Weighted clusters for the spin-1/2 ring-exchange model on the kagome lattice with fully connected hexagons, J = (1, 1, 1), K = −0.2

Spins 1/2 sit on the infinite kagome lattice with fully connected hexagons. Its 2D cell has three sites (A1 to A3), and A2(0,−1) is A2 shifted by (0,−1) cells. Each cell's 15 bonds form three symmetry classes:
class 1, J₁ = 1: A1–A2, A1–A2(0,−1), A1–A3, A1–A3(1,−1), A2–A3, A2–A3(1,0) (making a connected net)
class 2, J₂ = 1: A1–A2(−1,0), A1–A2(1,−1), A1–A3(1,0), A1–A3(0,−1), A2–A3(0,1), A2–A3(1,−1) (second neighbours, making separate nets)
class 3, J₃ = 1: A1–A1(1,0), A2–A2(1,−1), A3–A3(0,1) (diameters of the hexagons, making chains)
H = Σ J Sᵢ·Sⱼ + K Σ R counts each bond once, with K = −0.2 and ħ = 1. Each cell has a term R on the rings A1–A2(0,−1)–A1(1,−1)–A2(1,−1), A1–A3–A1(0,1)–A3(1,0) and A2–A3(0,1)–A2(0,1)–A3(1,0). It is the cyclic permutation of the four spins plus its inverse. Bound the ground-state energy per site, e.

Bounds are rounded outwards (lower ones down, upper ones up), and a tiny safety margin can shift even round values. Unless stated otherwise, gaps and percentages come from the printed numbers.

Let c₁, c₂, c₃ be the means of ⟨S·S⟩ over each class and r that of ⟨R⟩ over the rings. Then e = 2c₁ + 2c₂ + c₃ − 0.2 r. One bond has S·S = −3/4, 1/4 at total spin 0, 1, with levels −0.75, 0.25. R lies between −2 and 2. Term by term, e ≥ −5 × 0.75 − 0.4 = −4.1500.

Any state bounds e from above. These repeat a unit along the given cell vectors, perhaps with commuting or disjoint gates on top, so that interval arithmetic can evaluate them on the infinite lattice.
optimized unit | repeated by | e ≤
twelve unentangled spins | (2,−2) (1,1) | −0.35 + 10⁻⁶
one 15-site cluster | (2,−3) (1,1) | −0.5552
one 16-site and one 8-site cluster joined by five 4-site gates | (3,−2) (1,2) | −0.5760

For Anderson's cluster bound, spread one cell's total couplings, 6 for c₁, 6 for c₂, 3 for c₃ and −0.6 for r, over the matching terms in a cluster, to make an operator W. Averaged over its symmetry copies, ⟨W⟩ = 3e in the ground state, so e ≥ λ/3 for its lowest eigenvalue λ. The weights can be tuned, and other terms added with weights that cancel over equivalent places, since neither changes that average. These are five of 38 clusters tried with tuned weights, each the best trade-off of bound and simplicity in its size range, except IV, picked as a weaker contrast:
I, a tetrahedron with four of its 19 neighbours: A1, A3, A1(−1,0), A2(−1,0), A2(0,−1), A3(0,−1), A2(−1,1), A3(−1,1)
II, a 5-site simplex with five of its 22 neighbours: A1, A3, A1(−1,0), A2(−1,0), A3(0,−1), A2(0,−1), A3(−1,0), A1(−1,1), A2, A2(−1,−1)
III, a tetrahedron with nine of its 19 neighbours: A1, A3, A1(−1,0), A2(−1,0), A1(−1,1), A2, A3(−1,0), A2(−1,1), A3(−1,1), A1(0,1), A1(−2,1), A3(0,1), A2(−2,1)
IV, A1 with eight of its ten neighbours and four further sites: A1, A2, A3, A2(0,−1), A3(1,−1), A2(−1,0), A3(1,0), A3(0,−1), A2(1,−1), A1(0,1), A1(0,−1), A1(1,−1), A1(−1,1)
V, A1 with its ten neighbours and four further sites: A1, A1(1,0), A1(−1,0), A2, A3, A2(0,−1), A3(1,−1), A2(−1,0), A3(1,0), A3(0,−1), A2(1,−1), A1(0,1), A1(0,−1), A1(1,−1), A1(−1,1)

The table has certified lower bounds on e, with the number of free weights in brackets. The gap is from a row's best bound to the best trial state's energy, relative to 0.5260, that state's depth below the infinite-temperature energy −0.05.
cluster | sites | bonds by class | equal weights | tuned weights | added pair terms | added four-site terms | gap | seconds
I | 8 | 7+8+3 | −1.4190 | −1.0548 (8) | none free | −1.0458 (27) | 89% | 0.3
II | 10 | 14+9+3 | −1.2256 | −0.9376 (13) | −0.9282 (19) | not run | 67% | 0.4
III | 13 | 18+14+7 | −0.9570 | −0.8293 (19) | −0.8128 (34) | not run | 45% | 3
IV | 13 | 18+12+6 | −1.0119 | −0.8784 (9) | −0.8749 (15) | not run | 57% | 0.9
V | 15 | 22+16+8 | −0.9278 | −0.7837 (12) | −0.7687 (22) | not run | 37% | 16
On V, tuned weights close 41% of the gap from −0.9278 and added pair terms 4.3%.

Number the sites of V from 1 to 15. Each row's terms share its weight evenly.
for | terms | equal weight | mean in a ground state of that W | tuned weight
c₁ | 1–4, 1–5, 1–6, 1–7 | 12/11 | −0.116 | 3.413
c₁ | 2–9, 2–11, 3–8, 3–10 | 12/11 | 0.015 | 1.142
c₁ | 4–5, 6–7 | 6/11 | −0.060 | 0.124
c₁ | 4–9, 5–8, 6–10, 7–11 | 12/11 | 0.020 | 1.071
c₁ | 4–12, 5–15, 6–13, 7–14 | 12/11 | −0.017 | 0.22
c₁ | 8–15, 9–12, 10–13, 11–14 | 12/11 | −0.224 | 0.03
c₂ | 1–8, 1–9, 1–10, 1–11 | 1.5 | −0.126 | 3.544
c₂ | 2–4, 2–7, 3–5, 3–6 | 1.5 | −0.383 | 1.199
c₂ | 4–7, 5–6 | 0.75 | 0.057 | 0.661
c₂ | 4–15, 5–12, 6–14, 7–13 | 1.5 | −0.236 | 0.109
c₂ | 8–10, 9–11 | 0.75 | −0.353 | 0.487
c₃ | 1–2, 1–3 | 0.75 | −0.016 | 1.758
c₃ | 4–11, 5–10, 6–8, 7–9 | 1.5 | −0.180 | 1.167
c₃ | 12–15, 13–14 | 0.75 | −0.369 | 0.075
r | 1–5–12–9, 1–6–14–11, 13–10–1–7, 15–8–1–4 | −0.48 | 0.889 | −0.453
r | 6–5–4–7 | −0.12 | 0.626 | −0.147
Equal weights let c₂ be −0.383 on 2–4 but 0.057 on the equivalent 4–7. Tuning gives these two terms the weights 0.30 and 0.33, and both means become −0.116 in a mixture of the tuned W's lowest states. For total Sᶻ = 1/2, 3/2, 5/2, 7/2, 9/2, W's lowest levels are −2.3513, −2.3513, −2.3333, −2.2202, −2.1612, and no other sector goes below the least of them. With these rounded weights, interval Cholesky factorization proves W ≥ −2.3514, so e ≥ −0.7838. The table's −0.7837 comes from a separate certificate, with the weights tuned to seven decimals.

That optimum still tells apart operators that the lattice makes equivalent. Added terms equalize the sets (a), (b) and (c) in turn, each the best of up to four tried, using eight of the ten further free weights.
set | added terms | mean just before its turn | weight
(a) | S·S on 1–12, 1–13, 1–14, 1–15 | 0.098 | −0.584
(a) | S·S on 2–12, 2–14, 3–13, 3–15 | −0.068 | −0.34
(a) | S·S on 4–6, 5–7 | 0.073 | 0.261
(a) | S·S on 4–8, 5–9, 6–11, 7–10 | 0.121 | 0.663
(b) | S·S on 2–5, 2–6, 3–4, 3–7 | −0.027 | 0.1
(b) | S·S on 4–10, 5–11, 6–9, 7–8 | −0.002 | 0.179
(b) | S·S on 4–14, 5–13, 6–15, 7–12 | −0.040 | −0.135
(b) | S·S on 8–12, 9–15, 10–14, 11–13 | −0.035 | −0.021
(b) | S·S on 8–13, 9–14, 10–15, 11–12 | −0.084 | −0.123
(c) | S·S on 2–13, 2–15, 3–12, 3–14 | −0.067 | −0.069
(c) | S·S on 8–11, 9–10 | −0.005 | 0.069
The 16 earlier weights are now 3.811, 1.115, 0.243, 0.992, −0.035, −0.126, 3.819, 1.063, 0.582, 0.047, 0.489, 1.891, 1.039, 0.07, −0.486, −0.114. With this rounding, W ≥ −2.3166, so e ≥ −0.7722, a gain of 0.0116. With unrounded weights, the three steps bring 73%, 20% and 7% of the gain. The table's −0.7687 comes from a separate certificate, with all 22 free weights tuned to seven decimals.

The best lower bound is the table's entry for V with added pair terms, whose certificate isn't printed. So −0.7687 ≤ e ≤ −0.5760, which is 0.2260 to 0.4187 below the unentangled state's −0.35.
uncertified mean | optimum of cluster V | best trial state | difference × coefficient in e
c₁ | −0.0869 | −0.0888 | −0.0038
c₂ | −0.1221 | −0.1264 | −0.0086
c₃ | −0.1656 | −0.0457 | 0.1199
r | 0.9245 | 0.4990 | 0.0851
The last column adds up to 0.1926, which differs from cluster V's gap of 0.1927 owing to rounding.

Retuning cluster III, without added terms, at other values of K gives these bounds, beside its uncertified means:
K | e ≥ | c₁ | c₂ | c₃ | r
−0.8 | −1.5876 | −0.08 | −0.12 | −0.16 | 1.29
−0.6 | −1.3306 | −0.08 | −0.12 | −0.17 | 1.28
−0.4 | −1.0771 | −0.08 | −0.12 | −0.17 | 1.26
0 | −0.6001 | −0.06 | −0.15 | −0.17 | −0.11
0.2 | −0.8044 | −0.10 | −0.16 | −0.06 | −1.10
0.6 | −1.2711 | −0.09 | −0.16 | −0.04 | −1.21
Used as a trial state at another K, the original ground state has energy e + (r)(K + 0.2), which can't be below that row's bound. Since e ≤ −0.5760, K = 0 gives r ≥ (−0.6001 + 0.5760)/0.2 ≥ −0.121 and K = −0.8 gives r ≤ (−1.5876 + 0.5760)/(−0.6) ≤ 1.686.